The one-dimensional exponential model of [H–He–He–H]³⁺

Three electrons on a continuous line repel by w(r) = exp(−r/3), in atomic units. Fixed nuclei of charges 1, 2, 2 and 1 at x = −3.75, −1.25, 1.25 and 3.75 attract each with v(x) = −exp(−|x + 3.75|/3) − 2 exp(−|x + 1.25|/3) − 2 exp(−|x − 1.25|/3) − exp(−|x − 3.75|/3). E is the lowest doublet. Nuclear repulsion is not included.

Bounds, including those on v and orbital energies, are rounded outwards (lower ones down, upper ones up). Gaps come from the printed numbers.

Cutting the line at ±9 with Neumann conditions can only lower E, and v ≥ −0.405 outside. With one, two or three electrons out there, their repulsion dropped and the rest bounded as below, the energy is at least −5.653 − 0.405 = −6.058, −3.144 − 2 × 0.405 = −3.954 or −3 × 0.405 = −1.215. So a lower bound for |x| < 9 holds on the whole line, up to −6.058.

At the nuclei, v(1.25) = −exp(−5/3) − 2 exp(−5/6) − 2 − exp(−5/6) = −3.493 and v(3.75) = −exp(−2.5) − 2 exp(−5/3) − 2 exp(−5/6) − 1 = −2.329. Inside the cuts, orbitals 1 to 5 have energies of at least −3.144, −2.760, −2.261, −1.946, −1.592. Dropping w gives E ≥ −2 × 3.144 − 2.760 = −9.048.

A preliminary trial state gives E ≤ −7.42. Bazley's inequality w ≥ P[P(w + c)⁻¹P]⁻¹P − c holds for any projection P and shift c > 0. If P keeps the orbital products with energy under the cutoff −7.42 + 3c, all others stay at or above −7.42, and a finite matrix gives the bound. Projected singly, the pairs in the orbitals (1,1,2), even or odd under exchange, would trade means for harmonic means:
pair | number | ⟨w⟩ | 1/⟨1/(w + 0.2)⟩ − 0.2
(1,1) even | 1 | 0.682 | 0.635
(1,2) odd | 1.5 | 0.593 − 0.128 ≈ 0.465 | 0.432
(1,2) even | 0.5 | 0.593 + 0.128 ≈ 0.721 | 0.678
First order is about −9.048 + 0.682 + 1.5 × 0.465 + 0.5 × 0.721 ≈ −7.308. The cutoff −6.82 keeps 30 doublets and gives −7.430. The best trial state's main configurations in the first eight orbitals have these uncertified weights.
orbitals | energy | in that matrix's lowest state | in the best trial state
(1,1,2) | −2 × 3.144 − 2.760 = −9.048 | 0.8520 | 0.8474
(1,2,3) | −3.144 − 2.760 − 2.261 = −8.165 | 0.0851 | 0.0870
(1,1,4) | −2 × 3.144 − 1.946 = −8.234 | 0.0601 | 0.0615
(1,3,4) | −3.144 − 2.261 − 1.946 = −7.351 | 0.0016 | 0.0019
(2,2,4) | −2 × 2.760 − 1.946 = −7.466 | 0.0005 | 0.0006
(1,2,5) | −3.144 − 2.760 − 1.592 = −7.496 | 0.0003 | 0.0004
(2,3,3) | −2.760 − 2 × 2.261 = −7.282 | 0.0003 | 0.0004
all others | – | 0.0001 | 0.0008

Rayleigh–Ritz with walls at ±9 gives upper bounds, and gaps are relative to w's effect, 1.62.
c | cutoff | Neumann states | lower | upper | gap | time
0.2 | −6.82 | 30 | −7.4297 | −7.4238 | 0.36% | 60 ms
0.5 | −5.92 | 78 | −7.4273 | −7.4254 | 0.12% | 60 ms
1 | −4.42 | 229 | −7.42644 | −7.42571 | 0.045% | 0.099 s
2 | −1.42 | 914 | −7.42606 | −7.42584 | 0.014% | 0.64 s
So −7.42606 ≤ E ≤ −7.42584. Removing electrons in turn (the least spin is lowest, by Lieb–Mattis) leaves [H–He–He–H]⁴⁺ in [−5.65200, −5.65199], costing 1.77384 to 1.77407, then [H–He–He–H]⁵⁺ in [−3.14366, −3.14365], costing 2.50833 to 2.50835.

Moving the four nuclei gives:
spacings | nuclear repulsion | that plus E
1.5, 1.5, 1.5 | 8w(1.5) + 4w(3) + w(4.5) = 6.5469 | [−2.41604, −2.41572]
2, 2, 2 | 8w(2) + 4w(4) + w(6) = 5.2971 | [−2.85013, −2.84970]
2.5, 2.5, 2.5 | 8w(2.5) + 4w(5) + w(7.5) = 4.314373 | [−3.11169, −3.11146]
3, 3, 3 | 8w(3) + 4w(6) + w(9) = 3.5342 | [−3.27265, −3.27202]
4, 4, 4 | 8w(4) + 4w(8) + w(12) = 2.4050 | [−3.43707, −3.43651]
The total falls at each step outwards.